Temple and Schur bounds for Fe₅ as a four-armed star

All 5 sites are Fe³⁺ (s = 5/2). H = Σ J Sᵢ·Sⱼ over 4 bonds (model values, cm⁻¹):
J = 11 on 1–3
J = 10 on 1–2, 1–5
J = 8 on 1–4
Bound E(S), the lowest energy of total spin S, and find the ground state's spin.

Bounds are rounded outwards (lower ones down, upper ones up), and the squared elements w and the terms of Schur's sum are rounded up. Errors and differences come from the printed numbers.

With S(…) summing spins, H is H₀ = 10 S₁·S(2,3,4,5) plus V = S₁·S₃ − 2 S₁·S₄. If S(2,5), S(2,4,5) and S(2,3,4,5) have spins a, b and c, H₀ has Kambe's levels ε = −5 c(c+1) + 5 S(S+1) − 43.75. Piece by piece,
  S₁·S₃ ≥ −(5/2)×(5/2 + 1) = −8.75
  −2 S₁·S₄ ≥ −2×(5/2)×(5/2) = −12.5
So V ≥ −8.75 − 12.5 = −21.25.

By Weyl, a sector's nth level is at least its nth ε − 21.25; ρ is this bound for n = 2. Its first Kambe state has ⟨H⟩ = η ≥ E, where each bond of V adds J × projection factors × the dot product of the groups it joins. V's squared elements w to other states follow from 6j symbols, and only nonzero ones are listed. Temple gives E ≥ η − Σw/(ρ − η) if η < ρ. The Schur complement gives E ≥ L if L < ρ and Σ w/(ε − 21.25 − L) ≤ η − L.

S = 15/2, 56 multiplets: (a, b, c) = (5, 15/2, 10) at ε = −275, (4, 13/2, 9) at −175, (5, 13/2, 9) at −175, (5, 15/2, 9) at −175, …
  η = −275 + 1×(1/4)×(−55/2) − 2×(1/4)×(−55/2) = −268.125, and ρ = −196.25.
  To (5, 13/2, 9) at −175: w = 2²×525/152 < 13.82
  To (5, 15/2, 9) at −175: w = (3×1 + 2)²×525/1216 < 10.8
  Temple: E ≥ −268.125 − 24.62/71.875 ≥ −268.468.
  Schur: L = −268.466 works, as 13.82/72.216 + 10.8/72.216 ≤ 0.1914 + 0.1496 = 0.341 ≤ 0.341.

S = 13/2, 79 multiplets: (a, b, c) = (4, 13/2, 9) at ε = −250, (5, 13/2, 9) at −250, (5, 15/2, 9) at −250, (3, 11/2, 8) at −160, …
  η = −250 + 1×(5/18)×(−25) − 2×(5/18)×(−25) = −4375/18, between −243.0556 and −243.0555. The lowest ε is degenerate, so Weyl's E ≥ −271.25 stands.

S = 11/2, 100 multiplets: (a, b, c) = (3, 11/2, 8) at ε = −225, (4, 11/2, 8) at −225, (5, 11/2, 8) at −225, (4, 13/2, 8) at −225, …
  η = −225 + 1×(5/16)×(−45/2) − 2×(5/16)×(−45/2) = −6975/32, between −217.9688 and −217.9687. The lowest ε is degenerate, so Weyl's E ≥ −246.25 stands.

Diagonalization certifies −268.38155 ≤ E(15/2) ≤ −268.38154. Errors from that upper end, relative to η − E ≈ −268.125 + 268.38154 = 0.25654, with Schur and Ritz keeping the lowest Kambe states exactly:
  Weyl: ≥ −296.25 (10863%)
  Temple: ≥ −268.468 (34%)
  1 state: ≥ −268.466 (33%), ≤ −268.125 (100%)
  4 states: ≥ −268.38170 (0.062%), ≤ −268.3804 (0.44%)
  10 states: ≥ −268.38156 (<0.01%), ≤ −268.38154 (<0.01%)
Second-order perturbation theory, −268.125 − 13.82/100 − 10.8/100 ≈ −268.371, is too high by 4.1% of η − E.

For other spins Weyl gives E(9/2) ≥ −221.25 from (2, 9/2, 7), E(17/2) ≥ −211.25 from (5, 15/2, 10), E(7/2) ≥ −196.25 from (1, 7/2, 6), and no less for the rest. That leaves S = 13/2 and 15/2 open. With every sector diagonalized, E(15/2) ≤ −268.38154 and any other spin has E ≥ −247.4978, so 15/2 is lowest, by at least 20.88374 cm⁻¹.